BN¹¹⁺ at a bond length of 2, lowest δ state: a lower bound from the local energy, built term by term

An electron moves around two fixed nuclei on the z axis: A, of charge 7, at z = −1, and B, of charge 5, at z = 1. Its distances are a from A and b from B. E is the lowest level with angular momentum 2 about the z axis. In atomic units, without the constant Coulomb energy between A and B,
  H = −∇²/2 + V, with V = −7/a − 5/b.
A large variational calculation gives E ≈ −5.05141 (computed), and the continuum for this symmetry starts at 0. The task is to prove a lower bound without a basis set.

Use the prolate spheroidal coordinates λ = (a + b)/2 and μ = (a − b)/2, and let p = λ² − μ², so that λ ≥ 1, −1 ≤ μ ≤ 1 and V = 2μ/p − 12λ/p. The lowest state is unique and has no nodes beyond those that its symmetry forces, so it is χ times a function of λ and μ, where χ = (x + iy)². As ∇²χ = 0, ∇²(χf) = χΔf, where Δf = ∇²f + 2∇χ·∇f/χ. Then
  |∇λ|² = (λ² − 1)/p, |∇μ|² = (1 − μ²)/p, ∇λ·∇μ = 0, Δλ = 6λ/p, Δμ = −6μ/p.

The local energy of φ = χ exp(−S) is
  W = Hφ/φ = V + ΔS/2 − |∇S|²/2.
For any state ψ of this form, integration by parts gives ⟨ψ|H − W|ψ⟩ = ∫|∇ψ − ψ∇φ/φ|²/2 ≥ 0, so E ≥ inf W (Barta's inequality). Here S must be finite inside the region. It may have cusps, but no kink across a surface, which would add a delta function to W. W is concave in the coefficients of S, so optimizing them is a convex problem with one constraint for each configuration, and only a few constraints are active. Adding a multiple of f to S changes W at the rate Δf/2 − ∇S·∇f. It can raise the best bound by at most its coefficient times the sum of these rates, weighted by the active constraints' Lagrange multipliers. Limits are for ε → 0⁺. Where W diverges, the constraint is that its leading coefficient is not negative, and the rates are those of that coefficient. The rates use the printed coefficients. Multipliers and optimized values are only computed. The multipliers add up to 1, apart from those where W diverges, and negligible ones are left out. “Proved” means that W ≥ the bound, with its denominators cleared, was verified rigorously for all configurations by Bernstein subdivision. Proved bounds are rounded down, and the gaps and their percentages come from the bounds and E as printed.

Start with S = αλ + βμ, for which
  W = −α²(λ² − 1)/(2p) − β²(1 − μ²)/(2p) + 3(α − 4)λ/p + (2 − 3β)μ/p.
With β = 0.67 and α = 4.01, E ≥ −8.1 is proved, which leaves a gap of 3.0 to the computed E.
At the optimum, the active constraints are:
  (1) λ = 3, μ = 1 (on the axis, 2.0 from B): W = −α²/2 + 9α/8 − 3β/8 − 17/4, multiplier 1
  (2) λ = 1, μ = ε − 1 (at A): εW → 3α/2 + 3β/2 − 7, multiplier 1.1
  (3) λ = 1 + ε, μ = 1 (at B): εW → 3α/2 − 3β/2 − 5, multiplier 0.83
Constraint (1) lies on μ = 1, where
  W = −α²/2 + (2 − 3β)/(λ² − 1) + 3(α − 4)λ/(λ² − 1).

Each new term comes from a scan of simple ones, with constants sized from the variational wave function. Every candidate in turn is added, with all the coefficients roughly optimized, and one is picked by how much of the gap it closes, with a penalty for a long Δf. The other candidates shown are sampled afterwards, favouring those that gain, but leaving out any that beat it or nearly tie. Pairs of the candidates shown are tried too, though some may be skipped. A pair is kept only if it looks clearly better than those tried that include the term picked and have no tiny coefficient. The search also tries dropping a term that it added earlier, or changing any constant in it. These tries are reported only when they are adopted.

Round 1. About 25 candidates are tried for a term γf, including these:
  f = ln(5 + λ), Δf = (6λ/(5 + λ) − (λ² − 1)/(5 + λ)²)/p.
  f = ln(0.5 + μ²), Δf = (2(1 − 7μ²)/(0.5 + μ²) + 4(μ⁴ − μ²)/(0.5 + μ²)²)/p.
  f = 1/λ, Δf = −2(1/λ³ + 2/λ)/p.
  f = ln(0.2 + μ²), Δf = (2(1 − 7μ²)/(0.2 + μ²) + 4(μ⁴ − μ²)/(0.2 + μ²)²)/p.
  f = μ²/(5 + λ), Δf = (2(1 − 7μ²)/(5 + λ) − 6λμ²/(5 + λ)² + 2μ²(λ² − 1)/(5 + λ)³)/p.
  f = μ⁶, Δf = 6(5μ⁴ − 11μ⁶)/p.
  f = μ⁴/λ², Δf = 6(2μ²/λ² − μ⁴/λ⁴ − 7μ⁴/λ²)/p.
With all the coefficients optimized again:
  f | rates at (1), (2), (3) | weighted sum | best γ | bound
  ln(5 + λ) | −0.37, 0.25, 0.25 | 0.11 | no gain (meaning under about 1% of what is left to gain)
  ln(0.5 + μ²) | −0.5, −2, −2 | −4.4 | −0.85 | −5.41
  1/λ | 0.36, −1.5, −1.5 | −2.5 | no gain
  ln(0.2 + μ²) | −0.63, −2.5, −2.5 | −5.5 | −0.55 | −5.81
  μ²/(5 + λ) | −0.047, −0.54, −0.54 | −1.1 | −5.0 | −5.19
  μ⁶ | −2.3, −9, −9 | −20 | −0.59 | −5.75
  μ⁴/λ² | 0.084, −9, −9 | −17 | −1.6 | −5.67
Keep μ²/(5 + λ), so that S = αλ + βμ + γμ²/(5 + λ).
With γ = −5, β = 0.8 and α = 2.86, E ≥ −5.197 is proved, which leaves a gap of 0.15.
At the optimum, the active constraints are:
  (1) λ = 1.58, μ = −0.49 (1.1 from A): multiplier 0.87
  (2) λ = 2.16, μ = 1 (on the axis, 1.2 from B): multiplier 0.13

Round 2. About 25 candidates are tried for a term δf, including these:
  f = ln(0.5 + λ), Δf = (6λ/(0.5 + λ) − (λ² − 1)/(0.5 + λ)²)/p.
  f = μ⁵, Δf = 10(2μ³ − 5μ⁵)/p.
  f = ln(0.2 + μ²).
  f = ln(λ² + μ²), Δf = 2(2 + 5λ² + 5μ²)/(λ² + μ²)².
  f = μ³, Δf = 6(μ − 4μ³)/p.
  f = μ/λ, Δf = −2(μ/λ³ + 5μ/λ)/p.
With all the coefficients optimized again:
  f | rates at (1), (2) | weighted sum | best δ | bound
  ln(0.5 + λ) | 0.013, −0.52 | −0.056 | −0.37 | −5.176
  μ⁵ | −0.36, −4.1 | −0.85 | −0.055 | −5.156
  ln(0.2 + μ²) | −0.36, −1.4 | −0.50 | −0.069 | −5.160
  ln(λ² + μ²) | 0.069, −1.3 | −0.11 | −0.11 | −5.183
  μ³ | −0.40, −2.5 | −0.67 | −0.11 | −5.124
  μ/λ | 0.037, −0.025 | 0.029 | no gain
Keep μ³, so that S = αλ + βμ + γμ²/(5 + λ) + δμ³.
With δ = −0.11, γ = −4.7, β = 0.97 and α = 2.82, E ≥ −5.125 is proved, which leaves a gap of 0.074.
At the optimum, the active constraints are:
  (1) λ = 1.54, μ = −0.37 (1.2 from A): multiplier 0.72
  (2) λ = 2.14, μ = −1 (on the axis, 1.1 from A): multiplier 0.16
  (3) λ = 1.81, μ = 0.69 (1.1 from B): multiplier 0.12
Constraint (2) lies on μ = −1, where
  W = −6γ/((5 + λ)(λ² − 1)) − 3γλ/((5 + λ)²(λ² − 1)) + γ/(5 + λ)³ + (3β + 9δ − 2)/(λ² − 1) + 3(α − 4)λ/(λ² − 1) − (α − γ/(5 + λ)²)²/2.

Round 3. Try other constants in the term μ²/(5 + λ), written as μ²/(k + λ):
  k = 1: −5.236
  k = 2: −5.174
  k = 10: −5.112
  k = 30: −5.107
Keep k = 30, so that S = αλ + βμ + γμ²/(30 + λ) + δμ³.
With δ = −0.15, γ = −22.8, β = 0.98 and α = 2.84, E ≥ −5.109 is proved, which leaves a gap of 0.058.
At the optimum, the active constraints are:
  (1) λ = 1.64, μ = −0.42 (1.2 from A): multiplier 0.75
  (2) λ = 1.66, μ = 0.45 (1.2 from B): multiplier 0.18
  (3) λ = 1.8, μ = −1 (on the axis, 0.80 from A): multiplier 0.07

Round 4. About 25 candidates are tried for a term ηf, including these:
  f = ln(λ² + μ²).
  f = μ²/(0.5 + λ), Δf = (2(1 − 7μ²)/(0.5 + λ) − 6λμ²/(0.5 + λ)² + 2μ²(λ² − 1)/(0.5 + λ)³)/p.
  f = ln(5 + λ).
  f = ln(λ), Δf = (1/λ² + 5)/p.
  f = ln(0.5 + λ).
  f = ln(10 + λ² − μ²), Δf = (4(λ² − μ² − λ⁴ + μ⁴)/(10 + λ² − μ²)² − 2(2 − 7λ² − 7μ²)/(10 + λ² − μ²))/p.
With all the coefficients optimized again:
  f | rates at (1), (2), (3) | weighted sum | best η | bound
  ln(λ² + μ²) | −0.055, −0.30, −1.1 | −0.17 | −0.13 | −5.088
  μ²/(0.5 + λ) | 0.16, −0.093, −1.0 | 0.033 | 0.21 | −5.103
  ln(5 + λ) | −0.00075, −0.0086, −0.077 | −0.0075 | −2.3 | −5.089
  ln(λ) | −0.097, −0.13, −0.41 | −0.12 | −0.32 | −5.069
  ln(0.5 + λ) | −0.052, −0.076, −0.29 | −0.073 | −0.59 | −5.067
  ln(10 + λ² − μ²) | 0.016, 0.047, 0.12 | 0.029 | 1.1 | −5.080
Keep ln(0.5 + λ), so that S = αλ + βμ + γμ²/(30 + λ) + δμ³ + η ln(0.5 + λ).
With η = −0.6, δ = −0.13, γ = −22.2, β = 0.977 and α = 3.118, E ≥ −5.0677 is proved, which leaves a gap of 0.016.
At the optimum, the active constraints are:
  (1) λ = 1.46, μ = −0.4 (1.1 from A): multiplier 0.62
  (2) λ = 2.6, μ = −1 (on the axis, 1.6 from A): multiplier 0.22
  (3) λ = 1.73, μ = 0.54 (1.2 from B): multiplier 0.16

Round 5. Try other constants in the term μ²/(30 + λ), written as μ²/(k + λ):
  k = 5: −5.1151
  k = 10: −5.0883
  k = 100: −5.0594
  k = 200: −5.0582
Keep k = 200, so that S = αλ + βμ + γμ²/(200 + λ) + δμ³ + η ln(0.5 + λ).
With η = −0.645, δ = −0.145, γ = −143, β = 0.9727 and α = 3.145, E ≥ −5.0586 is proved, which leaves a gap of 0.0072.
At the optimum, the active constraints are:
  (1) λ = 1.7, μ = −0.43 (1.3 from A): multiplier 0.6
  (2) λ = 1.77, μ = 0.45 (1.3 from B): multiplier 0.21
  (3) λ = 2.16, μ = −1 (on the axis, 1.2 from A): multiplier 0.12
  (4) λ = 1, μ = −0.4 (between A and B, 0.60 from A): multiplier 0.07
Constraint (4) lies on λ = 1, where
  W = γ/201 + 3δμ + (3α + 2η − 12)/(1 − μ²) + (2 − 3β)μ/(1 − μ²) − 403γμ²/(13467(1 − μ²)) − 9δμ³/(1 − μ²) − (β + 2γμ/201 + 3δμ²)²/2.

Round 6. About 18 candidates are tried for a term ζf, including these:
  f = ln(3 + λ² − μ²), Δf = (4(λ² − μ² − λ⁴ + μ⁴)/(3 + λ² − μ²)² − 2(2 − 7λ² − 7μ²)/(3 + λ² − μ²))/p.
  f = μ⁶.
  f = ln(0.5 + λ − μ), Δf = (6(λ + μ)/(0.5 + λ − μ) + (μ² − λ²)/(0.5 + λ − μ)²)/p.
  f = μ⁵.
  f = ln(λ² + μ²).
  f = 1/λ.
  f = μ²/(5 + λ).
With all the coefficients optimized again:
  f | rates at (1), (2), (3), (4) | weighted sum | best ζ | bound
  ln(3 + λ² − μ²) | −0.12, −0.14, −0.55, 1.6 | −0.055 | −0.022 | −5.0571
  μ⁶ | 0.15, 0.11, −4.9, 0.39 | −0.45 | −0.0066 | −5.0561
  ln(0.5 + λ − μ) | −0.122, −0.00970, −0.572, 1.76 | −0.021 | no gain
  μ⁵ | −0.24, 0.14, 4.1, −0.65 | 0.33 | 0.0091 | −5.0560
  ln(λ² + μ²) | −0.24, −0.55, −1.3, 6.8 | 0.061 | 0.0057 | −5.0579
  1/λ | 0.18, 0.22, 0.34, −3.6 | −0.057 | −0.014 | −5.0575
  μ²/(5 + λ) | 0.0427, −0.0283, −0.204, 0.157 | 0.0062 | 0.14 | −5.0576
Keep μ⁵, so that S = αλ + βμ + γμ²/(200 + λ) + δμ³ + η ln(0.5 + λ) + ζμ⁵.
With ζ = 0.009, η = −0.647, δ = −0.167, γ = −145.8, β = 0.968 and α = 3.145, E ≥ −5.0562 is proved, which leaves a gap of 0.0048.
At the optimum, the active constraints are:
  (1) λ = 1.77, μ = −0.55 (1.2 from A): multiplier 0.5
  (2) λ = 1.7, μ = 0.3 (1.4 from B): multiplier 0.31
  (3) λ = 2.05, μ = −0.89 (1.2 from A): multiplier 0.11
  (4) λ = 1, μ = −0.35 (between A and B, 0.65 from A): multiplier 0.08

Round 7. About 17 candidates are tried for a term κf, including these:
  f = λ², Δf = 2(7λ² − 1)/p. It makes ε²W → −2κ² at λ = 1/ε + 1, μ = 0, so κ = 0.
  f = ln(0.5 + μ²).
  f = μ/λ.
  f = ln(λ² + μ²).
  f = μ⁴/λ².
  f = 1/λ.
With all the coefficients optimized again:
  f | rates at (1), (2), (3), (4) | weighted sum | best κ | bound
  ln(0.5 + μ²) | −0.18, −0.11, −0.93, 1.2 | −0.13 | −0.015 | −5.0549
  μ/λ | −0.0194, −0.231, 0.0352, 0.978 | 0.00080 | no gain
  ln(λ² + μ²) | −0.47, −0.32, −1.1, 6.9 | 0.097 | 0.0035 | −5.0558
  μ⁴/λ² | 0.13, 0.045, −0.15, 0.67 | 0.12 | 0.0024 | −5.0557
  1/λ | 0.23, 0.17, 0.33, −3.4 | −0.068 | −0.017 | −5.0550
Keep ln(0.5 + μ²), so that S = αλ + βμ + γμ²/(200 + λ) + δμ³ + η ln(0.5 + λ) + ζμ⁵ + κ ln(0.5 + μ²).
With κ = −0.015, ζ = 0.008, η = −0.644, δ = −0.148, γ = −138.2, β = 0.974 and α = 3.1428, E ≥ −5.0551 is proved, which leaves a gap of 0.0037.

In all, S = 3.1428λ + 0.974μ − 138.2μ²/(200 + λ) − 0.148μ³ − 0.644 ln(0.5 + λ) + 0.008μ⁵ − 0.015 ln(0.5 + μ²)
gives E ≥ −5.0551. The gap is 0.12% of the first one, and 0.073% of the binding energy. Optimized, all the terms give −5.0549, and leaving out one that was added earlier would give:
  without μ²/(200 + λ): −5.31
  without μ³: −5.089
  without ln(0.5 + λ): −5.103
  without μ⁵: −5.0575